Frustrating spins 1/2 and 5/2 on a square bipyramid

Sites 1, 3, 4 have spin s = 5/2; sites 2, 5, 6 have spin s = 1/2. H = Σ J Sᵢ·Sⱼ over 12 bonds:
J = 2 on 1–2, 1–4, 2–3, 3–4
J = 1 on 1–5, 1–6, 3–5, 3–6
J = x on 2–5, 2–6, 4–5, 4–6
As x rises from 0, bound the first point x* at which the ground state's total spin changes.

Bounds are rounded outwards (lower ones down, upper ones up), and the intercepts and slopes of the states' lines are rounded up. Percentages come from the printed bounds.

Write H = A + xB. For x ≤ 0, Lieb–Mattis applies to the sublattices {1,3} and {2,4,5,6}, of spins 2×5/2 = 5 and 3×1/2 + 5/2 = 4, so S = 1. Let E be the lowest energy with S = 1, and F that of the other 9 sectors. Certified diagonalization (<0.1 s) gives, at x = 0:
S | multiplets | energy ≥ | slope ⟨B⟩ ≤
0 | 8 | −35.001 | 3.001
1 | 24 | −42.001 | 3.001
2 | 37 | −39.001 | 2.601
3 | 41 | −34.359 | 2.075
4 | 36 | −27.799 | 1.934
The 5 sectors left out have energy ≥ −19.247.

Split B into solvable pieces, with S(…) summing spins:
  S(2,4)·S(5,6) ≥ −1×(3 + 1) = −4
So B ≥ −4. By Weyl, F ≥ −39.001 − 4x while E's state at x = 0 gives E ≤ −41.999 + 3.001x, so x* ≥ 2.998/7.001 ≥ 0.428.

E and F are concave, so they lie above their chords and below their states' lines ⟨A⟩ + x⟨B⟩. The spin holds while one of E's lines is under F's chords, and has changed once one of F's lines is under E's chords. A coarse scan first finds the spin changed at x = 2, so start there.
x = 2: E ≥ −36.001 with line −41.999 + 3.001x, and F ≥ −37.001 (S = 2) with line −35.799 − 0.599x.
  −41.999 + 3.001x minus F's chord is −2.998 at 0 and 1.004 at 2, so x* ≥ 2×2.998/4.002 ≥ 1.49.
  −35.799 − 0.599x minus E's chord is 6.202 at 0 and −0.996 at 2, so x* ≤ 2×6.202/7.198 ≤ 1.73.
x = 1.6: E ≥ −37.201 with line −41.999 + 3.001x, and F ≥ −36.821 (S = 2) with line −36.421 − 0.249x.
  [0, 1.6] is safe: at worst, at 1.6, −37.197 < −36.821.
  −41.999 + 3.001x minus F's chord is −0.3764 at 1.6 and 1.004 at 2, so x* ≥ 1.6 + 0.4×0.3764/1.3804 ≥ 1.7090.
  −36.421 − 0.249x minus E's chord is 0.3816 at 1.6 and −0.918 at 2, so x* ≤ 1.6 + 0.4×0.3816/1.2996 ≤ 1.7175.
x = 1.72: E ≥ −36.8401 with line −41.9999 + 3.0001x, and F ≥ −36.8594 (S = 2) with line −36.197 − 0.385x.
  −41.9999 + 3.0001x minus F's chord is −0.37874 at 1.6 and 0.019672 at 1.72, so x* ≥ 1.6 + 0.12×0.37874/0.398412 ≥ 1.7140.
  −36.197 − 0.385x minus E's chord is 0.388 at 1.6 and −0.0191 at 1.72, so x* ≤ 1.6 + 0.12×0.388/0.4071 ≤ 1.7144.

So 1.7140 ≤ x* ≤ 1.7144. The width is 0.023% of the lower end, and Weyl's bound reached 25% of that end. To first order in x, S = 2 would cross at (−39.001 + 42.001)/(3.001 − 2.601) ≈ 7.50. Classical spins start to cant near 1.43. Further diagonalization finds a ground state with S = 2 at x = 1.72; S = 2 or 3 (tied to rounding) at x = 2; S = 3 at x = 3, 5 and 10.